Rydberg blockade on a 7×6 array, at detuning Δ = 0.5

42 atoms sit on a square grid of spacing 1:
  1  2  3  4  5  6
  7  8  9 10 11 12
 13 14 15 16 17 18
 19 20 21 22 23 24
 25 26 27 28 29 30
 31 32 33 34 35 36
 37 38 39 40 41 42
A radius of 1.6 blockades 131 pairs. No such pair may be doubly excited. In units of half the Rabi frequency, H = −Σ σˣᵢ − Δk on the allowed configurations, where k counts excited atoms and Δ = 0.5. Bound the lowest energy E₀.

Bounds, including those on Hψ/ψ, ⟨k⟩ and the cliques' levels, are rounded outwards (lower ones down, upper ones up). Widths come from the printed bounds.

Keeping the blockade only inside the cliques {1,2,7,8}, {3,4}, {5,6,11,12}, {9,10,15,16}, {13,14,19,20}, {17,18,23,24}, {21,22,27,28}, {25,26,31,32}, {29,30}, {33,34,39,40}, {35,36,41,42}, {37,38} enlarges the space, which can only lower the energy. Each clique is then a superatom whose drive grows as √size, with lowest level −(0.5 + √(0.25 + 4×4))/2 > −2.266 and −(0.5 + √(0.25 + 4×2))/2 > −1.687, so E₀ ≥ −9×2.266 − 3×1.687 = −25.455. Keeping it inside the larger parts {1…21} and {22…42}, with 1851 and 1851 states, certified diagonalization gives E₀ ≥ −10.785 − 10.785 = −21.57.

Off-diagonal elements are ≤ 0, so E₀ ≥ min Hψ/ψ for any ψ > 0 (Barta). The N(k) configurations with k excitations leave at most F(k) atoms free to be excited. Take ψ = 0.61ᵏ. Then Hψ/ψ (last column) is lowest for an excited set that leaves the most free:
k | N | such a set | F | −k/0.61 − 0.5k − 0.61F ≥
0 | 1 | {} | 42 | −25.62
1 | 42 | {1} | 38 | −25.32
2 | 730 | {1,3} | 34 | −25.02
3 | 6872 | {1,3,5} | 30 | −24.72
4 | 38,562 | {1,13,25,37} | 28 | −25.64
5 | 134,088 | {1,3,13,25,37} | 24 | −25.34
6 | 291,908 | {1,3,5,13,25,37} | 20 | −25.04
7 | 394,202 | {1,3,5,13,15,25,37} | 16 | −24.74
8 | 321,408 | {1,3,13,15,25,27,37,39} | 14 | −25.66
9 | 150,950 | {1,3,5,13,15,25,27,37,39} | 10 | −25.36
10 | 38,296 | {1,3,5,13,15,17,25,27,37,39} | 6 | −25.06
11 | 4944 | {1,3,5,13,15,17,25,27,29,37,39} | 2 | −24.76
12 | 256 | {1,3,5,13,15,17,25,27,29,37,39,41} | 0 | −25.68
So this ψ gives E₀ ≥ −25.68. From above, ψ = 0.55ᵏ weights the rows by N×0.3025ᵏ ≈ 1, 12.7, 66.8, 190, 323, 340, 224, 91.4, 22.5, 3.20, 0.246, 0.00960, 0.000150. The unrounded weights give ⟨k⟩ ≥ 4.630, so E₀ ≤ −(0.5 + 2/0.55)⟨k⟩ ≤ −19.15.

Now let ψ be any function of k. Barta gives E₀ ≥ −25.19 if every ratio r(k) = ψ(k+1)/ψ(k) has F(k)r(k) ≤ 25.19 − 0.5k − k/r(k−1). Rounding each down:
  r(0) = 25.19/42 → 0.5997
  r(1) = (25.19 − 0.5 − 1/0.5997)/38 → 0.6058
  r(2) = (25.19 − 1 − 2/0.6058)/34 → 0.6143
  r(3) = (25.19 − 1.5 − 3/0.6143)/30 → 0.6268
  r(4) = (25.19 − 2 − 4/0.6268)/28 → 0.6002
  r(5) = (25.19 − 2.5 − 5/0.6002)/24 → 0.5983
  r(6) = (25.19 − 3 − 6/0.5983)/20 → 0.608
  r(7) = (25.19 − 3.5 − 7/0.608)/16 → 0.636
  r(8) = (25.19 − 4 − 8/0.636)/14 → 0.615
  r(9) = (25.19 − 4.5 − 9/0.615)/10 → 0.6055
  r(10) = (25.19 − 5 − 10/0.6055)/6 → 0.6124
  r(11) = (25.19 − 5.5 − 11/0.6124)/2 → 0.8639
and finally 25.19 − 6 − 12/0.8639 ≈ 5.3 ≥ 0. This is a tridiagonal eigenproblem with squared off-diagonals (k+1)F(k) = 42, 76, 102, 120, 140, 144, 140, 128, 126, 100, 66, 24. Rayleigh's upper bound replaces F(k) by its mean (k+1)N(k+1)/N(k), giving 42, 69.5, 84.7, 89.8, 86.9, 78.4, 66.2, 52.2, 38.0, 25.4, 15.6, 7.46.

Barta's and Rayleigh's bounds, each optimized separately, with parameters counted after symmetry and widths relative to the 13.19 that driving provably gains below −6:
  ψ(k), from the two tridiagonal eigenvalues (12 parameters): [−25.19, −19.19], 45%
The larger parts do better from below, and narrow that to [−21.57, −19.19], 18%.

Elsewhere ψ(k) gives [−8.73, −7.92] at Δ = −4, [−22.05, −17.04] at Δ = 0, [−36.81, −28.60] at Δ = 2 and [−241.23, −240.37] at Δ = 20. For large Δ the ends approach −12Δ − 24/Δ and −12Δ − 7.46/Δ.